One electron on the bare nuclei of CClFO (SMILES O=C(F)Cl)

The 4 nuclei of CClFO are fixed by this idealized Z-matrix, in bohr and degrees:
O1
C2 O1 2.3
F3 C2 2.55 O1 116
Cl4 C2 3.25 O1 128 F3 180
One nonrelativistic electron in ℝ³ has H = −½Δ − Σ Zᵢ/rᵢ in atomic units. We enclose the deepest levels of this ion, CClFO³⁹⁺.

Bounds are rounded outwards (lower ones down, upper ones up). Percentages come from the printed numbers.

Near a nucleus Z, the other 3 attract by Φ + U₁ + U₂ + …, where the multipole Uₗ has the angular mean square (Mₗrˡ)²/(2l+1), so M₁ is the field. Its 1s level should be near e = −Z²/2 − Φ. Distances are shown rounded, but all sums use them unrounded.
F3: Φ = 8/4.12 + 6/2.55 + 17/4.93 ≈ 7.743, so e ≈ −48.243. The fields, 0.92 from C2, 0.70 from Cl4 and 0.47 from O1, combine to M₁ = 1.90; M₂ = 0.506 and M₃ = 0.156.
Cl4: Φ = 8/5.01 + 6/3.25 + 9/4.93 ≈ 5.269, so e ≈ −149.769. The fields, 0.57 from C2, 0.37 from F3 and 0.32 from O1, combine to M₁ = 1.19; M₂ = 0.278 and M₃ = 0.069.

Cutting space into disjoint balls and their exterior, with Neumann conditions, lowers every level. For a nucleus alone in a ball of radius d, the slopes of hydrogen's regular s and p solutions at Zd give floors, in units of Z²: Cl (d = 0.9) has its first two levels above −0.501×289 and −0.126×289; F (d = 1.1) has its first two levels above −0.501×81 and −0.142×81; O (d = 0.6) has no level under −0.509×64; C (d = 0.7) has no level under −0.522×36. In Cl4's ball the others attract by at most Σ Z/(distance − 0.9) ≈ 8/4.11 + 6/2.35 + 9/4.03, which rounds up to 6.8. The exterior's potential is harmonic, so it is lowest on some ball's surface. For each ball, here are that attraction, the floors under its first two levels, and the floor under the potential on its surface.
ball | others | first | second | surface
O1 | 10.0 | −42.6 | – | −23.4
C2 | 16.6 | −35.4 | – | −25.2
F3 | 11.3 | −51.9 | −22.9 | −19.5
Cl4 | 6.8 | −151.6 | −43.3 | −25.7
So at most 2 levels lie under ρ = −43.3, set by Cl4's second level, and the ground energy is at least −151.6, against −800 for the united atom. The balls tried give no ρ a full hartree above the 1s levels of C and O, so those aren't enclosed.

With that count, Temple's lower bound lies about σ²/(−43.3 − e) under the energy of a trial function with variance σ². A plain 1s has σ² ≈ M₁²/Z² + 9M₂²/2Z⁴ + 45M₃²/Z⁶. The factor 1 + Σ Uₗ(1/(lZ²) + r/((l+1)Z)), over l ≤ L, cancels those multipoles and gains about 9M₁²/4Z⁴ + 15M₂²/2Z⁶ + 525M₃²/8Z⁸.
F3: σ² ≈ 1.90²/81 + 0.506²/1458 + 0.156²/11810 ≈ 0.045, and with every remainder bounded it is at most 0.045, costing 0.045/4.94 = 0.0091. Polarizing gains 0.0012 + 3.6×10⁻⁶ + 3.7×10⁻⁸, and leaves σ² ≤ 0.00025, 1.5×10⁻⁵, 1.2×10⁻⁵ for L = 1, 2, 3.
Cl4: σ² ≈ 1.19²/289 + 0.278²/18560 + 0.069²/536390 ≈ 0.0049, and with every remainder bounded it is at most 0.0050, costing 0.0050/106 = 4.7×10⁻⁵. Polarizing gains 3.8×10⁻⁵ + 2.4×10⁻⁸ + 4.5×10⁻¹¹, and leaves σ² ≤ 4.5×10⁻⁶, 2.1×10⁻⁸, 1.1×10⁻⁸ for L = 1, 2, 3.

Lehmann's method treats the 2 functions together: if (H−λ)(H−ρ) is negative on the span of m of them, m levels lie between λ and ρ. Terms between sites are bounded by Cauchy–Schwarz. This and Ritz's upper bounds take 0.1 s of interval arithmetic. The table has each level's enclosure without polarization, its widths before rounding as L grows, and the best enclosure.
level | near | L=0 | widths at L=1, 2, 3 | best | width/Φ
1 | Cl4 | [−149.768970, −149.768922] | 4×10⁻⁸, 2×10⁻¹⁰, 1×10⁻¹⁰ | [−149.768961275, −149.768961274] | 2×10⁻⁸%
2 | F3 | [−48.2525, −48.2433] | 5×10⁻⁵, 3×10⁻⁶, 2×10⁻⁶ | [−48.244645, −48.244642] | 4×10⁻⁵%

To more digits F3's e is in [−48.2433953, −48.2433952], so level 2 lies between 0.00124 and 0.00125 below it. The balls' −151.6 was 1.2% too low.